Ground-state bootstrap of two coupled Kerr oscillators and one linear mode with two-photon driving

Bosonic modes a, b and c have, with no cut-off on the number of quanta,
  H = a†²a² − a†a − 0.5(a†² + a²) + 2b†²b² − 2b†b + c†c + 2(a†b + b†a) + (a†c + c†a).
Bound its lowest eigenvalue E₀ on both sides.

Bounds, including derived ones, are rounded outwards (lower ones down, upper ones up). Widths and growth factors come from the printed numbers.

Means are taken in a ground state, averaged over (a, b, c) → (−a, −b, −c) and complex conjugation, so they are real. The equations of motion are
  [a, H] = 2a†a² − a† − a + 2b + c
  [b, H] = 4b†b² + 2a − 2b
  [c, H] = a + c
Stationarity, ⟨[O, H]⟩ = 0, gives
  O = a²: 4⟨a†a³⟩ − 2⟨a†a⟩ + 4⟨ab⟩ + 2⟨ac⟩ − 1 = 0
  O = a†b: −2⟨a†b†a²⟩ + 4⟨b†²ab⟩ + 2⟨a†a⟩ + ⟨ab⟩ − ⟨b†a⟩ − 2⟨b†b⟩ − ⟨c†b⟩ = 0
  O = ab: 2⟨a†a²b⟩ + 4⟨b†ab²⟩ + 2⟨a²⟩ − 3⟨ab⟩ − ⟨b†a⟩ + 2⟨b²⟩ + ⟨bc⟩ = 0
  O = b²: 8⟨b†b³⟩ + 4⟨ab⟩ = 0
  O = c²: 2⟨ac⟩ + 2⟨c²⟩ = 0
No operator lowers the ground energy, so ⟨O†[H, O]⟩ ≥ 0:
  O = a: −2⟨a†²a²⟩ + ⟨a²⟩ + ⟨a†a⟩ − 2⟨b†a⟩ − ⟨c†a⟩ ≥ 0
  O = a†: 2⟨a†²a²⟩ − ⟨a²⟩ + 3⟨a†a⟩ + 2⟨b†a⟩ + ⟨c†a⟩ − 1 ≥ 0
  O = b: −4⟨b†²b²⟩ − 2⟨b†a⟩ + 2⟨b†b⟩ ≥ 0
  O = b†: 4⟨b†²b²⟩ + 2⟨b†a⟩ + 6⟨b†b⟩ − 2 ≥ 0
  O = a†a: 2⟨a²⟩ − 2⟨b†a⟩ − ⟨c†a⟩ ≥ 0
  O = a†b: 2⟨a†²b†a²b⟩ − 4⟨a†b†²ab²⟩ − 2⟨a†b†a²⟩ − ⟨b†a²b⟩ + 5⟨a†b†ab⟩ + 2⟨b†²ab⟩ + ⟨b†c†ab⟩ − 4⟨b†²b²⟩ − 2⟨b†a⟩ + ⟨b†b⟩ ≥ 0

For a short certificate, H equals −11 + Σ v†Gv, where the positive pivots of G's Gaussian elimination show that it is a sum of squares:
  v = (a², b†b, b†a, a†b, a†a, 1), G = [0.229, 0, 0, 0, 0, −0.5; 0, 2, 0.507, −0.507, −0.333, −2.188; 0, 0.507, 0.29, 0, −0.24, 0.404; 0, −0.507, 0, 0.376, 0.24, 0.849; 0, −0.333, −0.24, 0.24, 0.771, −1.5355; −0.5, −2.188, 0.404, 0.849, −1.5355, 11], pivots ≈ 0.23, 2.0, 0.16, 0.15, 0.028, 0.11
    v†Gv = a†²a² + 2b†²b² − 0.5(a†² + a²) − 2.01a†a + 2(a†b + b†a) − 2b†b + 11
  v = (c, a), G = [1, 1; 1, 1.01], pivots ≈ 1.0, 0.010
    v†Gv = 1.01a†a + (a†c + c†a) + c†c
So E₀ ≥ −11.

By themselves, squares O†O with O above weight 2 add nothing, since their leading terms can't cancel. They count in the rows that impose both ⟨O†O⟩ ≥ 0 and ⟨O†[H, O]⟩ ≥ 0. The weights are 1 for a and b and 2 for c. The table has the least and greatest ⟨H⟩ that the constraints allow, for all O up to a weight, from exactly checked semidefinite duals. The width between them is relative to 1.67, the best upper bound's gain over the best coherent state, whose energy is about −7.781.

constraints | free moments | lower | upper | width | seconds
squares only | 31 | −9.88 | none | — | 0.04
both, weight 2 | 44 | −9.88 | −2.36 | 4.5 | 0.1
both, weight 3 | 143 | −9.58 | −7.45 | 1.3 | 5
both, weight 4 | 353 | −9.4546 | −9.380 | 0.045 | 48

A trial state with 18 oscillator states a mode gives E₀ ≤ −9.4521. With constraints left out at weight 3, each bound's distance from the opposite end of the best interval, [−9.4546, −9.4521], grows by the factor in brackets:

restriction | lower | upper
O above weight 2 only annihilates | −9.83 (×3.0) | −2.36 (×3.5)
O above weight 2 has at most one creation operator | −9.64 (×1.5) | −3.02 (×3.2)
no O above weight 2 mixes modes | −9.67 (×1.7) | −3.61 (×2.9)
⟨O†[H, O]⟩ ≥ 0 only to weight 2, stationarity kept | −9.60 (×1.2) | −3.04 (×3.2)
⟨O†O⟩ only to weight 2 | −9.84 (×3.0) | −5.75 (×1.8)

With ⟨H⟩ at most the trial state's energy, the constraints bound other means, beside uncertified values.

mean of | certified at weight 3 | an optimum with squares only
a†a | [2.33, 2.54] | 2.48
b†b | [1.45, 1.57] | 1.51
c†c | [1.74, 2.46] | 2.48
a†²a² | [4.16, 5.02] | 4.62
a†² + a² | [3.00, 4.00] | 3.64
a†b + b†a | [−3.72, −3.44] | −3.63
a†b† + ab | [−3.04, −2.16] | −2.72
a†b†ab | [3.11, 3.60] | 3.41

The best coherent state, rounded to a = −1.5, b = 1.1 and c = 1.5, gives E₀ ≤ −7.779. The ratio ⟨a†²a²⟩/⟨a†a⟩² is in [0.64, 0.93], so the number distribution is narrower than Poisson's.